13 repelling beads joined by 21 springs

Classical beads a to m move in three dimensions. Each of the springs ab, ah, ak, bc, bd, bl, cd, de, dj, ef, ej, em, fg, fl, fm, gh, gk, hi, hj, ij, kl has the energy r²/2, and each of the 78 pairs of beads adds 1/r, r being their distance. Springs can cross. Enclose the lowest energy E₀.

Bounds are rounded outwards (lower ones down, upper ones up), the best c down, and energies in other dimensions up. Gaps come from the printed bounds.

For any w > 0, 1/r ≥ m(w) − wr²/2 with m = (3/2)w^(1/3), and equality at w = 1/r³. Giving each pair a weight w leaves Σ m(w) plus a quadratic form in the positions, with the matrix Ω = L − L(w), where L is the springs' graph Laplacian and L(w) that of the weights. So Ω ⪰ 0 proves E₀ ≥ Σ m(w).

Equal weights. The degrees are 3, 4, 2, 4, 4, 4, 3, 4, 2, 4, 3, 3, 2, and det(λ − L) = λ(λ − 3)(λ³ − 11λ² + 34λ − 26)(λ⁴ − 14λ³ + 67λ² − 125λ + 72)². Its lowest nonzero root, 1.03584, must cover the eigenvalue 13w of L(w), so w = 0.07968 and E₀ ≥ 50.34.

Paths. There are 21, 33, 21, 3 pairs at graph distances D = 1, 2, 3, 4. Try w = c/D³. By Cauchy–Schwarz a pair's r² is at most D times the sum of r² along a shortest path, so it loads each spring there by c/D², shared equally among such paths. The loads, divided by c, are
ab ah bl fg fl gh: 1 + 4/4 + (7/2)/9 + (5/6)/16 = 2.441
bd de dj ef ej hj: 1 + 4/4 + 3/9 + (1/3)/16 = 2.3542
ak gk kl: 1 + 2/4 + 3/9 + (2/3)/16 = 1.875
cd em ij: 1 + 2/4 + 3/9 + (1/3)/16 = 1.8542
bc fm hi: 1 + 2/4 + 2/9 + (2/3)/16 = 1.7639
Loads up to 1 keep Ω ⪰ 0, so c ≈ 0.4097. The unrounded c gives m ≈ 1.11405, 0.55702, 0.37135, 0.27851 and E₀ ≥ 50.41. Testing Ω directly allows c = 0.542, for 55.34.

Free weights. E is convex in the Gram matrix of the beads, so its minimum in 12 dimensions is easy to find, and its unrounded distances give the best w, here rounded down.
pairs | D | r | w | m
ab ah bl fg fl gh | 1 | 1.465 | 0.318 | 1.02384
ak gk kl | 1 | 1.255 | 0.506 | 1.19529
bc fm hi | 1 | 1.237 | 0.528 | 1.21237
bd ef hj | 1 | 1.334 | 0.42 | 1.12333
cd em ij | 1 | 1.244 | 0.519 | 1.20544
de dj ej | 1 | 1.402 | 0.362 | 1.06904
ac ai cl gi gm lm | 2 | 2.556 | 0.0599 | 0.58690
ad aj dl eg el gj | 2 | 2.261 | 0.0864 | 0.66313
ag al gl | 2 | 1.755 | 0.185 | 0.85470
be bj df dh eh fj | 2 | 2.239 | 0.089 | 0.66971
bf bh fh | 2 | 2.306 | 0.0815 | 0.65034
bk fk hk | 2 | 2.061 | 0.114 | 0.72732
ce cj di dm ei jm | 2 | 2.548 | 0.0604 | 0.58853
ae dg jl | 3 | 2.752 | 0.0479 | 0.54476
af bg hl | 3 | 2.489 | 0.0648 | 0.60249
bi bm cf ch fi hm | 3 | 3.108 | 0.0332 | 0.48210
ci cm im | 3 | 3.526 | 0.0228 | 0.42534
ck ik km | 3 | 3.294 | 0.0279 | 0.45495
dk ek jk | 3 | 2.916 | 0.0403 | 0.51427
am cg il | 4 | 3.567 | 0.022 | 0.42031
Ω has the diagonal 1.061, 1.83, 0.551, 1.777, 1.777, 1.83, 1.061, 1.83, 0.551, 1.777, 0.935, 1.061, 0.551, and exact elimination finds only the positive pivots 1.06, 1.39, 0.412, 0.549, 1.38, 1.58, 0.524, 0.939, 0.261, 0.003, 0.009, 0.002. So E₀ ≥ 57.085. Weights of 14 digits (0.01 s) give 57.104499, and with the best of 150 descents in 3D,
57.104499 ≤ E₀ ≤ 57.104500.

Relative to the upper bound, the gap is 12% with equal weights, 12% with paths, 3.1% with the best c and under 0.0001% with free weights. The relaxed optimum spans 3 dimensions (numerically), with Σx² = 11.6, 11.4, 11.4 along its principal axes. The best energies found in 1D (84.2221) and in 2D (60.8430) obey the same bound.